Charge transfer with three strictly correlated electrons on 5 sites of a triangular lattice

A finite lattice model has three electrons, at most one per site. Along two unit vectors at 60°, the sites are A (0,0), B (1,0), C (0,1), D (1,1), E (0,2):

  A B
   C D
    E

The screened pair energy 100 exp(−r/5)/r is rounded to w = 82, 41, 34 at squared distances r² = 1, 3, 4. For 0 ≤ x ≤ 0.6 the mean occupations are ρ = A 1 − x, B 1 − x, C 0.5, D 0.4 + x, E 0.1 + x. A plan is a mixture of configurations (lists of occupied sites) with these means, and V(x) is the least mean repulsion of any plan.

The pair energies are
   B  C  D  E
A 82 82 41 34
B    82 82 41
C       82 82
D          82

Lower bounds. For a potential u on the sites, let c be the least of repulsion minus summed u over the 10 configurations. Averaging over a plan gives V(x) ≥ c + Σ u_i ρ_i(x), a line of slope u_D + u_E − u_A − u_B. Each u below is optimal at the stated x, and a configuration that attains c is in brackets.
1. At x = 0, u = (48, 89, 89, 48, 0) has c = 246 − 226 = 20 (ABC) and Σuρ = 200.7 − 89x, so V ≥ 220.7 − 89x.
2. At x = 0.6, u = (0, 48, 89, 89, 48) has c = 157 − 137 = 20 (ADE) and Σuρ = 132.9 + 89x, so V ≥ 152.9 + 89x.
3. Lines 1 and 2 cross at x ≈ 0.38, where u = (7, 48, 48, 48, 0) has c = 205 − 103 = 102 (ABD) and Σuρ = 98.2 − 7x, so V ≥ 200.2 − 7x.
4. Lines 2 and 3 cross at x ≈ 0.49, where u = (0, 41, 48, 41, 0) has c = 157 − 41 = 116 (ABE) and Σuρ = 81.4, so V ≥ 197.4.

Upper bounds. At both ends, and wherever the highest line changes, a plan attains it:
x = 0: 0.5 ABC + 0.4 ABD + 0.1 ABE costs 0.5·246 + 0.4·205 + 0.1·157 = 220.7.
Lines 1 and 3, x = 20.5/82 = 0.25: 0.35 ABE + 0.25 ACD + 0.25 BCD + 0.15 ABD costs 0.35·157 + 0.25·205 + 0.25·246 + 0.15·205 = 198.45.
Lines 3 and 4, x = 2.8/7 = 0.4: 0.4 BCD + 0.3 ADE + 0.2 ABE + 0.1 ACD costs 0.4·246 + 0.3·157 + 0.2·157 + 0.1·205 = 197.4.
Lines 4 and 2, x = 44.5/89 = 0.5: 0.5 ADE + 0.4 BCD + 0.1 BCE costs 0.5·157 + 0.4·246 + 0.1·205 = 197.4.
x = 0.6: 0.4 ADE + 0.3 BCD + 0.2 CDE + 0.1 BDE costs 0.4·157 + 0.3·246 + 0.2·246 + 0.1·205 = 206.3.
Mixing neighbouring plans attains it in between, so V is exact throughout. Its greatest sag below its end-to-end chord is 16.25, and relative to that the largest gap was 66% with 2 lines and 4.0% with 3.

At a kink two potentials are optimal, so their difference stops a combination of counts n from fluctuating:
x | slope | in every optimal plan
0.25 | −89 → −7 | n(DE) = 1
0.4 | −7 → 0 | n(CE) = 1
0.5 | 0 → 89 | 48n(A) + 41n(B) + 7n(C) = 48, and also n(AB) = 1
For any bias b between 0 and 89, V(x) − bx is least at x = 0.5.